Testing second-order perturbation theory for a quadratic-plus-quartic potential in three dimensions

(a) A particle in three dimensions has H = −∇² + V with V = r⁴/3 + 4r² (ħ²/2m = 1). E₀ is its lowest energy with angular momentum ℓ = 1. Let C be the energy through second order in P = r⁴/3. First order is too high and the second-order term is negative, which suggests E₀ ≥ C. Prove or refute this.
(b) As in (a), with ℓ = 2.
(c) As in (a), with ℓ = 3.

Bounds are rounded outwards (lower ones down, upper ones up), energy variances are rounded up, and in the proof C is rounded towards E₀. Gaps and percentages come from the rounded numbers as printed.

(a) Writing ψ = rYf(r), with Y a spherical harmonic, makes f a radial function in 5 dimensions, with ∇²f = f″ + 4f′/r and weight r⁴.

Without P the state is φ = e^(−r²), at energy 10. Averaging over the normalized φ², ⟨rⁿ⁺²⟩/⟨rⁿ⟩ = (n + 5)/4, so ⟨r²⟩ = 5/4, ⟨r⁴⟩ = 35/16, ⟨r⁶⟩ = 315/64 and ⟨r⁸⟩ = 3465/256. Then the first order is ⟨r⁴/3⟩ = 35/48. The correction gφ solves −∇²g + 4rg′ = 35/48 − r⁴/3, and matching powers gives g = −r⁴/48 − 7r²/96. The second order is
  ⟨g(P − 35/48)⟩ = ⟨−r⁸/144 − 7r⁶/288 + 35r⁴/2304 + 245r²/4608⟩ = −385/4096 − 245/2048 + 1225/36864 + 1225/18432 = −175/1536
so C = 10 + 35/48 − 175/1536 = 5435/512 < 10.6153.

Let E₁ be the next level in this sector. The harmonic potential V₀ = 49r²/9 has levels eₙ = (7/3)(4n + 5). Since
  V − V₀ + 8/5 = r⁴/3 − 13r²/9 + 8/5 = (1/3)(r² − 13/6)² + 19/540 ≥ 0
min–max gives E₁ ≥ 21 − 8/5 = 97/5. If E₁ ≥ ρ, then (H − E₀)(H − ρ) ≥ 0, so a state of mean energy η < ρ and variance σ² gives Temple's bounds η − σ²/(ρ − η) ≤ E₀ ≤ η.

For f = φ = e^(−9r²/8), (H − 45/4)f = (r⁴/3 − 17r²/16)φ. Averaging over the normalized φ², ⟨rⁿ⁺²⟩/⟨rⁿ⟩ = 2(n + 5)/9, so ⟨r²⟩ = 10/9, ⟨r⁴⟩ = 140/81, ⟨r⁶⟩ = 280/81 and ⟨r⁸⟩ = 6160/729. Then
  (f, (H − 45/4)f) = ⟨r⁴/3 − 17r²/16⟩ = 140/243 − 85/72 = −1175/1944
  ‖(H − 45/4)f‖² = ⟨r⁸/9 − 17r⁶/24 + 289r⁴/256⟩ = 6160/6561 − 595/243 + 10115/5184 = 185395/419904
so η = 45/4 − 1175/1944 = 20695/1944 and σ² = 185395/419904 − (1175/1944)² < 0.0762. Thus E₀ ≥ 20695/1944 − 0.0762/(97/5 − 20695/1944) > 10.6368. That exceeds C, so the claim is true here.

So 10.6368 ≤ E₀ ≤ 10.6456, a gap of 0.083% of the height above the bottom of the well. Numerically (uncertified) E₀ ≈ 10.64162. On the same scale the lower bound misses it by 0.045%, and the upper by 0.037%. C ≈ 10.61523 lies below the numerical E₀ by 0.25% of that scale.

(b) Writing ψ = r²Yf(r), with Y a spherical harmonic, makes f a radial function in 7 dimensions, with ∇²f = f″ + 6f′/r and weight r⁶.

Without P the state is φ = e^(−r²), at energy 14. Averaging over the normalized φ², ⟨rⁿ⁺²⟩/⟨rⁿ⟩ = (n + 7)/4, so ⟨r²⟩ = 7/4, ⟨r⁴⟩ = 63/16, ⟨r⁶⟩ = 693/64 and ⟨r⁸⟩ = 9009/256. Then the first order is ⟨r⁴/3⟩ = 21/16. The correction gφ solves −∇²g + 4rg′ = 21/16 − r⁴/3, and matching powers gives g = −r⁴/48 − 3r²/32. The second order is
  ⟨g(P − 21/16)⟩ = ⟨−r⁸/144 − r⁶/32 + 7r⁴/256 + 63r²/512⟩ = −1001/4096 − 693/2048 + 441/4096 + 441/2048 = −133/512
so C = 14 + 21/16 − 133/512 = 7707/512 < 15.053.

For real W(r), integrating ‖f′ + Wf‖² by parts gives H = A†A + U, with A = d/dr + W and U = V + div W − W², where div W = W′ + 6W/r (it is enough to treat f that vanish near r = 0). As A†A ≥ 0, E₀ ≥ inf U, and a number lies under U if the difference can be written with no negative term. With W = kr² + br + a, U = (1/3 − k²)r⁴ − 2bkr³ + (−2ak − b² + 4)r² + (8k − 2ab)r + 7b − a² + 6a/r, and inf U is largest near a = 0.112, b = 1.88 and k = 0.244. For W = 6r²/25 + 47r/25 + 3/25,
  div W = 48r/25 + 329/25 + 18/(25r) and W² = 36r⁴/625 + 564r³/625 + 449r²/125 + 282r/625 + 9/625
  U = 517r⁴/1875 − 564r³/625 + 51r²/125 + 918r/625 + 8216/625 + 18/(25r)
  r(U − 181/12) = 517r⁵/1875 − 564r⁴/625 + 51r³/125 + 918r²/625 − 14533r/7500 + 18/25 = (r − 3/2)²[(517/1875)r(r − 1)² + (893/1875)(r − 3/4)² + r/1500 + 521/10000] + r²/250 + 233r/30000 ≥ 0
so E₀ ≥ 181/12 > 15.083. That exceeds C, so the claim is true here.

Upper bound. The mean energy of any trial state is at least E₀. The state f = e^(−ar²/2) has ⟨rⁿ⁺²⟩/⟨rⁿ⟩ = (n + 7)/(2a), and kinetic energy 7a/2. So ⟨H⟩ = 7a/2 + 21/(4a²) + 14/a, which has a minimum near a = 2.30, and a = 7/3 gives E₀ ≤ 49/6 + 27/28 + 6 = 1271/84 < 15.131.

So 15.083 ≤ E₀ ≤ 15.131, a gap of 0.32% of the height above the bottom of the well. Numerically (uncertified) E₀ ≈ 15.1232. On the same scale the lower bound misses it by 0.27%, and the upper by 0.052%. C ≈ 15.0527 lies below the numerical E₀ by 0.47% of that scale.

(c) Writing ψ = r³Yf(r), with Y a spherical harmonic, makes f a radial function in 9 dimensions, with ∇²f = f″ + 8f′/r and weight r⁸.

Without P the state is φ = e^(−r²), at energy 18. Averaging over the normalized φ², ⟨rⁿ⁺²⟩/⟨rⁿ⟩ = (n + 9)/4, so ⟨r²⟩ = 9/4, ⟨r⁴⟩ = 99/16, ⟨r⁶⟩ = 1287/64 and ⟨r⁸⟩ = 19305/256. Then the first order is ⟨r⁴/3⟩ = 33/16. The correction gφ solves −∇²g + 4rg′ = 33/16 − r⁴/3, and matching powers gives g = −r⁴/48 − 11r²/96. The second order is
  ⟨g(P − 33/16)⟩ = ⟨−r⁸/144 − 11r⁶/288 + 11r⁴/256 + 121r²/512⟩ = −2145/4096 − 1573/2048 + 1089/4096 + 1089/2048 = −253/512
so C = 18 + 33/16 − 253/512 = 10019/512 < 19.5684.

For real W(r), integrating ‖f′ + Wf‖² by parts gives H = A†A + U, with A = d/dr + W and U = V + div W − W², where div W = W′ + 8W/r (it is enough to treat f that vanish near r = 0). With W = br² + ar, U = (1/3 − b²)r⁴ − 2abr³ + (4 − a²)r² + 10br + 9a, and inf U is largest near a = 2.18 and b = 0.105. For W = r²/10 + 109r/50,
  div W = r + 981/50 and W² = r⁴/100 + 109r³/250 + 11881r²/2500
  U = 97r⁴/300 − 109r³/250 − 1881r²/2500 + r + 981/50
  U − 235/12 = r(r − 29/20)²(97r/300 + 301/600) + (181/8000)(r − 5/4)² + 217r/120000 + 101/76800 ≥ 0
so E₀ ≥ 235/12 > 19.5833. That exceeds C, so the claim is true here.

Upper bound. The state f = e^(−ar²/2) has ⟨rⁿ⁺²⟩/⟨rⁿ⟩ = (n + 9)/(2a), and kinetic energy 9a/2. So ⟨H⟩ = 9a/2 + 33/(4a²) + 18/a, which has a minimum near a = 2.36, and a = 7/3 gives E₀ ≤ 21/2 + 297/196 + 54/7 = 3867/196 < 19.7296.

A more flexible state does better. Take f = (1 + r²/3)φ with φ = e^(−11r²/8), so that f′/φ = −11r³/12 − 25r/12. Averaging over the normalized φ², ⟨rⁿ⁺²⟩/⟨rⁿ⟩ = 2(n + 9)/11, so ⟨r²⟩ = 18/11, ⟨r⁴⟩ = 36/11, ⟨r⁶⟩ = 936/121 and ⟨r⁸⟩ = 28080/1331. Then
  norm = ⟨r⁴/9 + 2r²/3 + 1⟩ = 4/11 + 12/11 + 1 = 27/11
  kinetic = ⟨121r⁶/144 + 275r⁴/72 + 625r²/144⟩ = 13/2 + 25/2 + 625/88 = 2297/88
  potential = ⟨r⁸/27 + 2r⁶/3 + 3r⁴ + 4r²⟩ = 1040/1331 + 624/121 + 108/11 + 72/11 = 29684/1331
and E₀ ≤ (2297/88 + 29684/1331)/(27/11) = 171803/8712 < 19.7203.

So 19.5833 ≤ E₀ ≤ 19.7203, a gap of 0.69% of the height above the bottom of the well. Numerically (uncertified) E₀ ≈ 19.71974. On the same scale the lower bound misses it by 0.69%, and the upper bounds 19.7296 and 19.7203 by 0.050% and 0.0028%. C ≈ 19.56836 lies below the numerical E₀ by 0.77% of that scale.